Weighted Anderson clusters for the spin-½ Heisenberg chain of linked tetrahedra

Each cell n ∈ ℤ has spins aₙ, bₙ, cₙ and dₙ of length ½ (ħ = 1), and

H = Σₙ [aₙ·bₙ + aₙ·cₙ + aₙ·dₙ + bₙ·cₙ + bₙ·dₙ + cₙ·dₙ + 0.5 dₙ·aₙ₊₁].

Bound the ground-state energy per cell, e, by sharing each coupling among its copies in a finite cluster, equally and then optimally.

Gaps come from the printed, rounded bounds.

If the translates of K add up to H, then e is at least K's lowest level. All bounds are verified and rounded outwards. On the consecutive sites a₁, b₁, c₁, d₁, a₂ (written a₁…a₂), equal shares give

K = a₁·b₁ + a₁·c₁ + a₁·d₁ + b₁·c₁ + b₁·d₁ + c₁·d₁ + (1/2) d₁·a₂.

The sectors of K begin at −(9 + 2√3)/8 ≈ −1.55801 for total spin ½ (5 multiplets), −0.593 for 3/2 (4) and 1.625 for 5/2 (1). So e ≥ −1.559.

On a₁…a₃, equal shares give

K = (1/2) (a₁·b₁ + a₂·b₂ + a₁·c₁ + a₂·c₂ + a₁·d₁ + a₂·d₂ + b₁·c₁ + b₂·c₂ + b₁·d₁ + b₂·d₂ + c₁·d₁ + c₂·d₂) + (1/4) (d₁·a₂ + d₂·a₃).

The sectors of K begin at −1.544 for total spin ½ (42 multiplets), −1.133 for 3/2 (48), −0.596 for 5/2 (27), 0.419 for 7/2 (8) and 1.625 for 9/2 (1). So e ≥ −1.544.

On average the two lowest multiplets have ⟨a₁·b₁⟩ = −0.25 and ⟨a₂·b₂⟩ = 0.00; ⟨a₁·c₁⟩ = −0.25 and ⟨a₂·c₂⟩ = 0.00; ⟨a₁·d₁⟩ = −0.24 and ⟨a₂·d₂⟩ = −0.66; ⟨b₁·c₁⟩ = −0.25 and ⟨b₂·c₂⟩ = −0.75; ⟨b₁·d₁⟩ = −0.24 and ⟨b₂·d₂⟩ = 0.00; ⟨c₁·d₁⟩ = −0.24 and ⟨c₂·d₂⟩ = 0.00; ⟨d₁·a₂⟩ = −0.13 and ⟨d₂·a₃⟩ = −0.27. To first order, moving part of a positive coupling to a copy with a higher mean raises the mean level, though the joint optimum need not follow this for every copy. Optimizing and rounding gives

K = 0.2 a₁·b₁ + 0.8 a₂·b₂ + 0.2 a₁·c₁ + 0.8 a₂·c₂ + 0.2 a₁·d₁ + 0.8 a₂·d₂ + 0.3 b₁·c₁ + 0.7 b₂·c₂ + 0.3 b₁·d₁ + 0.7 b₂·d₂ + 0.3 c₁·d₁ + 0.7 c₂·d₂ + 0.3 d₁·a₂ + 0.2 d₂·a₃.

The sectors of K begin at −1.5326 for total spin ½, −1.346 for 3/2, −0.822 for 5/2, −0.115 for 7/2 and 1.625 for 9/2. So e ≥ −1.5326. This cluster's −1.5322 in the table below uses the shares before rounding.

Matrix-product states of bond dimension χ give e ≤ −1.508 (χ = 2), −1.5265 (χ = 4), −1.5268 (χ = 8) and −1.5269 (χ = 16 to 48). For 13 of the 33 clusters tried, picked by their results, the table has the lower bound with equal shares, that level's total spin, and the bound with optimized shares. A gap is the distance to −1.5269 as a fraction of |e| ≈ 1.5269.

cluster | spins | states | equal shares | total spin | gap | optimized | gap | time
a₁…a₂ | 5 | 32 | −1.559 | degenerate | 2.1% | −1.559 | 2.1% | 0.02 s
d₁…a₃ | 6 | 64 | −1.559 | 0 | 2.1% | −1.559 | 2.1% | 0.02 s
a₁…c₂ | 7 | 128 | −1.559 | degenerate | 2.1% | −1.559 | 2.1% | 0.03 s
a₁…d₂ | 8 | 256 | −1.559 | degenerate | 2.1% | −1.559 | 2.1% | 0.03 s
a₁…a₃ | 9 | 512 | −1.544 | degenerate | 1.1% | −1.5322 | 0.35% | 0.07 s
b₁…b₃ | 9 | 512 | −2.023 | ½ | 32% | −1.559 | 2.1% | 0.2 s
c₁…c₃ | 9 | 512 | −2.023 | ½ | 32% | −1.559 | 2.1% | 0.1 s
d₁…d₃ | 9 | 512 | −1.544 | degenerate | 1.1% | −1.5322 | 0.35% | 0.07 s
d₁…a₄ | 10 | 1024 | −1.5369 | 0 | 0.65% | −1.5322 | 0.35% | 0.1 s
a₁…c₃ | 11 | 2048 | −1.547 | degenerate | 1.3% | −1.5322 | 0.35% | 0.2 s
a₁…d₃ | 12 | 4096 | −1.543 | degenerate | 1.1% | −1.5322 | 0.35% | 2 s
a₁…a₄ | 13 | 8192 | −1.539 | degenerate | 0.79% | −1.5280 | 0.072% | 0.9 s
d₁…a₅ | 14 | 16384 | −1.5327 | 0 | 0.38% | −1.5280 | 0.072% | 9 s

So −1.5280 ≤ e ≤ −1.5269. The lower bound comes from the row a₁…a₄, by a separate certificate that is not printed. Optimized, a₁…a₃ already beats the −1.5327 of 14 spins with equal shares. The cluster b₁…b₃, which cuts a₁·b₁, a₁·c₁, a₁·d₁ on the left and a₃·c₃, a₃·d₃, b₃·c₃, b₃·d₃ on the right, leaves an optimized gap of 0.0321, which is 6.1 times the 0.0053 of a₁…a₃, which cuts d₀·a₁ on the left and a₃·b₃, a₃·c₃, a₃·d₃ on the right. On a₁…a₃ optimizing gains 0.0118. With the rest kept equal, reweighting aₙ·bₙ, aₙ·cₙ, aₙ·dₙ, bₙ·cₙ, bₙ·dₙ and cₙ·dₙ alone recovers 97% of the unrounded gain; dₙ·aₙ₊₁ alone, 52% (separate gains need not add up).

On d₁…a₅, the rounded shares below, listed from left to right, prove e ≥ −1.5295. This cluster's −1.5280 in the table above uses the shares before rounding. At the optimum, some state of the lowest level gives all copies of a term one mean. The means are uncertified.

term | copies' means at equal shares | new shares | common mean at the optimum | trial state
aₙ·bₙ | 0.00, 0.00, 0.00 | 0.219, 0.537, 0.244 | −0.0001 | 0.00002
aₙ·cₙ | 0.00, 0.00, 0.00 | 0.219, 0.537, 0.244 | 0.0001 | −0.00002
aₙ·dₙ | −0.70, −0.73, −0.70 | 0.251, 0.498, 0.251 | −0.715 | −0.719
bₙ·cₙ | −0.75, −0.75, −0.75 | 0.113, 0.561, 0.326 | −0.750 | −0.750
bₙ·dₙ | 0.00, 0.00, 0.00 | 0.141, 0.526, 0.333 | 0.0001 | −0.00002
cₙ·dₙ | 0.00, 0.00, 0.00 | 0.141, 0.526, 0.333 | −0.0001 | 0.00002
dₙ·aₙ₊₁ | −0.20, −0.10, −0.10, −0.20 | 0.059, 0.191, 0.191, 0.059 | −0.126 | −0.116

Periodic rings have the uncertified energies per cell −1.5580 for 2 cells (below [−1.5280, −1.5269]), −1.5321 for 3 (below) and −1.527976 for 4 (inside).